Bottom of the lowest band, from local energies, in a tetragonal lattice with space group P4/nbm

A particle in the infinite continuum has H = −∇² + V, where

V = 1.5 C₁ + C₂
C₁ = cos z
C₂ = sin 2x cos y sin z − cos x sin 2y sin z

The coordinates are the phases bᵢ·r of the cell's reciprocal basis, so ∇² = ∂x² + ∂y² + 0.25∂z², with energies in units of ħ²b₁²/2m. Reciprocal vectors G = (h, j, l) have integer entries, and |G|² = h² + j² + 0.25l². Bound the least energy E₀, which is measured from V's mean.

Bounds are rounded outwards (lower ones down, upper ones up). Percentages come from the printed numbers.

Term by term V ≥ −(1.5×1 + 1×2) = −3.5, and subdividing the cell proves V ≥ v = −2.15. To improve on E₀ ≥ −2.15, write H = (∇ + ∇S)†·(∇ + ∇S) + ε, with S real and periodic. Here ε = V + ∇²S − |∇S|² is the local energy of exp(−S). The first term is nonnegative and annihilates exp(−S), so min ε ≤ E₀ ≤ max ε (Barta).

Build S from C₁ and C₂. Each symmetrized wave C below has −∇²C = tC, so its coefficient in ∇Cᵢ·∇Cⱼ is that in CᵢCⱼ times (tᵢ + tⱼ − t)/2.

wave | t | size at most
C₁ | 0.25 | 1
C₂ | 5.25 | 2
C₃ = cos 2z | 1 | 1
C₄ = sin x sin y | 2 | 1
C₅ = sin x sin y cos 2z | 3 | 1
C₆ = cos 2x + cos 2y | 4 | 2
C₇ = cos 2x cos 2z + cos 2y cos 2z | 5 | 2
C₈ = sin 2x cos y sin 2z − cos x sin 2y sin 2z | 6 | 2
C₉ = sin 3x sin y + sin x sin 3y | 10 | 2
C₁₀ = sin 3x sin y cos 2z + sin x sin 3y cos 2z | 11 | 2
C₁₁ = cos 4x + cos 4y | 16 | 2
C₁₂ = cos 4x cos 2z + cos 4y cos 2z | 17 | 2
C₁₃ = sin 3x sin 3y | 18 | 1
C₁₄ = sin 3x sin 3y cos 2z | 19 | 1
C₁₅ = cos 4x cos 2y + cos 2x cos 4y | 20 | 2
C₁₆ = cos 4x cos 2y cos 2z + cos 2x cos 4y cos 2z | 21 | 2

C₁² = 1/2 + (1/2) C₃, so |∇C₁|² = 1/8 − (1/8) C₃
C₁C₂ = (1/2) C₈, so ∇C₁·∇C₂ = −(1/8) C₈
C₂² = 1/4 − (1/4) C₃ − (1/4) C₄ + (1/4) C₅ + (1/8) C₆ − (1/8) C₇ − (1/4) C₉ + (1/4) C₁₀ − (1/8) C₁₁ + (1/8) C₁₂ − (1/4) C₁₃ + (1/4) C₁₄ − (1/8) C₁₅ + (1/8) C₁₆, so |∇C₂|² = 21/16 − (19/16) C₃ − (17/16) C₄ + (15/16) C₅ + (13/32) C₆ − (11/32) C₇ − (1/16) C₉ − (1/16) C₁₀ + (11/32) C₁₁ − (13/32) C₁₂ + (15/16) C₁₃ − (17/16) C₁₄ + (19/32) C₁₅ − (21/32) C₁₆

For S = s₁C₁ + s₂C₂, ε has mean −0.125 s₁² − 1.3125 s₂², and its terms include C₁ times 1.5 − 0.25 s₁ and C₂ times 1 − 5.25 s₂.

The coefficients 6 and 4/21 would make ∇²S cancel V. Tuned for a term-by-term estimate, S = 0.31 C₁ + 0.19 C₂ gives
ε = −0.05939375 + 1.4225 C₁ + 0.0025 C₂ + 0.05488125 C₃ + 0.03835625 C₄ − 0.03384375 C₅ − 0.014665625 C₆ + 0.012409375 C₇ + 0.014725 C₈ + 0.00225625 C₉ + 0.00225625 C₁₀ − 0.012409375 C₁₁ + 0.014665625 C₁₂ − 0.03384375 C₁₃ + 0.03835625 C₁₄ − 0.021434375 C₁₅ + 0.023690625 C₁₆.
The waves add up to at most 1.864 in size, so E₀ ≥ −1.93.

Tuned for the true minimum, S = 1.4 C₁ + 0.17 C₂ gives
ε = −0.28293125 + 1.15 C₁ + 0.1075 C₂ + 0.27931875 C₃ + 0.03070625 C₄ − 0.02709375 C₅ − 0.011740625 C₆ + 0.009934375 C₇ + 0.0595 C₈ + 0.00180625 C₉ + 0.00180625 C₁₀ − 0.009934375 C₁₁ + 0.011740625 C₁₂ − 0.02709375 C₁₃ + 0.03070625 C₁₄ − 0.017159375 C₁₅ + 0.018965625 C₁₆.
Subdivision proves −1.181 ≤ ε ≤ 1.2 everywhere.

Since min ε is concave in S, it can be maximized numerically, and then proved by subdivision. The listed waves join S in order of their terms' sizes in the last ε above. The shortfall is measured from the upper end of −1.10354 ≤ E₀ ≤ −1.10353, which Ritz's method and a Schur complement give in 547 fully symmetric functions (the ground state is positive, so it has that symmetry).

waves in S | rounded coefficients of C₁, C₂ | E₀ ≥ | relative shortfall | time
C₁ and C₂ | 1.4, 0.17 | −1.1786 | 6.8% | 0.5 s
+ C₃, C₈ | 1.9, 0.17 | −1.1552 | 4.7% | 0.9 s
+ C₄, C₁₅, C₁₆ | 1.9, 0.18 | −1.1316 | 2.5% | 0.8 s
+ C₅, C₆, C₁₂, C₁₃, C₁₄ | 2.0, 0.18 | −1.1217 | 1.6% | 0.8 s
+ C₇, C₉, C₁₀, C₁₁ | 2.0, 0.18 | −1.1109 | 0.67% | 1.1 s

Add one wave to C₁ and C₂ and optimize again, for six of the 14 others. C₃ with a rounded coefficient of 0.11 gives E₀ ≥ −1.1551 (removing 31% of the shortfall), C₁₅ with −0.00071 gives −1.1597 (25%) and C₁₆ with −0.00047 gives −1.1754 (4.3%). C₄, C₈ and C₁₄ each remove little or nothing.

Second-order perturbation theory gives −1.5²×(1/2)/0.25 − 1²×(1/4)/5.25 ≈ −4.548, which is provably too low, by about 312% of |E₀|.